A Landau-level droplet of seven spin-polarized fermions at L = 46 with second-level Coulomb repulsion: bounds from smaller clusters

Seven spin-polarized fermions in the plane are restricted to one Landau level, with orbitals of angular momentum 0, 1, 2, … and total angular momentum L = 46, which leaves 860 states. A pair of relative angular momentum m (odd) has the energy V_m = [(2m − 1)!!/(2m)!!] (8m − 3)(8m − 11)/[16(2m − 1)(2m − 3)], which is 1/r in the n = 1 level, scaled. Bound the least interaction energy E.

Bounds are rounded outwards (lower ones down, upper ones up), the certificate's constant down, and the first term of each S(x) up. Gaps come from the printed numbers.

The energy is Σ V_m n_m, where n_m ≥ 0 is the mean number of pairs with that m, so conditions on the n_m bound it from below. The m of the 21 pairs sum to 7/2 times the part of L that isn't in the centre of mass, so Σ m n_m ≤ 7·46/2 = 161, a mean m ≤ 23/3. The optimum, on the convex hull of V_m, is n₇ = 14 and n₉ = 7, with V₇ ≈ 0.2184 and V₉ ≈ 0.1913, so E ≥ 14·0.2184 + 7·0.1913 → 4.39.

The guiding-centre structure factor at wave number √x is a mean square. Averaged over directions, that says S(x) = 3.5 exp(x/2) + Σ n_m L_m(x) ≥ 0, with Laguerre's L_m. With the first term rounded up, that optimum has S(0.5) ≈ 4.5 + 14·(−0.518) + 7·(−0.453) ≈ −5.9. Imposing it at 19 points up to x = 5 gives 5.18, at n₁ ≈ 2.57, n₅ ≈ 9.81, n₉ ≈ 3.00, n₁₃ ≈ 0.945 and n₁₅ ≈ 4.67 (rounded afterwards). The rounded certificate is V_m ≥ 0.4135 − 0.0175 m + 0.025 L_m(0.4) + 0.122 L_m(0.5) + 0.000826 L_m(5) for m = 1, 3, …, 45, so E ≥ 21·0.4135 − 0.0175·161 − 0.025·4.28 − 0.122·4.5 − 0.000826·42.64 ≥ 5.17. The unrounded certificate, which isn't printed, proves the stronger 5.18.

Clusters give another bound. Let e_k(M) be the least energy of k particles with angular momentum M. Any k of the seven have the same energy per pair as the whole, and a mean internal M ≤ 46(k − 1)/6, so the lower convex hull of e_k over all M ≤ 46 bounds that energy. Only M near the mean are listed, but the hull also takes in the others, bounded by diagonalization or by the hull for k − 1.
k = 3, mean M ≤ 46/3: for M = 11 to 20, e₃ ≥ 0.8495, 0.7437, 0.7437, 0.7316, 0.6518, 0.6518, 0.6419, 0.5885, 0.5885, 0.5809. The hull rests on M = 15 and 18, so E ≥ (21/3)·[(8/9)·0.6518 + (1/9)·0.5885] ≥ 4.51.
k = 4, mean M ≤ 23: for M = 18 to 28, e₄ ≥ 1.5858, 1.5858, 1.5417, 1.5102, 1.4134, 1.4134, 1.388, 1.3693, 1.2803, 1.2803, 1.2626. The hull rests on M = 22 and 26, so E ≥ (21/6)·[(3/4)·1.4134 + (1/4)·1.2803] ≥ 4.83.
k = 5, mean M ≤ 92/3: for M = 26 to 35, e₅ ≥ 2.6742, 2.6184, 2.5606, 2.5345, 2.4551, 2.4479, 2.3977, 2.3569, 2.3196, 2.2528. The hull rests on M = 30 and 35, so E ≥ (21/10)·[(13/15)·2.4551 + (2/15)·2.2528] ≥ 5.09.
k = 6, mean M ≤ 115/3: for M = 34 to 43, e₆ ≥ 4.0306, 3.9351, 3.8855, 3.8274, 3.8051, 3.7351, 3.6752, 3.6429, 3.5967, 3.5572. The hull rests on M = 37 and 40, so E ≥ (21/15)·[(5/9)·3.8274 + (4/9)·3.6752] ≥ 5.26.

From above, the best single configuration, in the orbitals 1, 5, 6, 7, 8, 9, 10, has n₁, n₃, …, n₁₅ ≈ 3.49, 3.16, 2.75, 2.83, 1.91, 1.94, 2.00, 1.65 and, from all its unrounded n_m, E ≤ 5.54. Diagonalization gives 2.70, 3.26, 3.16, 2.97, 2.42, 2.05, 1.70, 1.28 and E ≤ 5.38.
bound | largest matrix | E ≥ | gap/5.38 | time
pairs | 1 | 4.39 | 18% | –
pairs and S(x) | 1 | 5.18 | 3.7% | 20 ms
k = 3 | 33 | 4.51 | 16% | 10 ms
k = 4 | 225 | 4.83 | 10% | 50 ms
k = 5 | 1226 | 5.09 | 5.4% | 2 s
k = 6 | 1360 | 5.26 | 2.2% | 2 s

For L = 43 to 48, the best of these methods, rerun at each L (reaching k = 6, 6, 6, 6, 6 and 5, with clusters capped at 1,600 states), put E in [5.44, 5.57], [5.38, 5.51], [5.32, 5.43], [5.26, 5.38], [5.20, 5.32], [5.06, 5.28].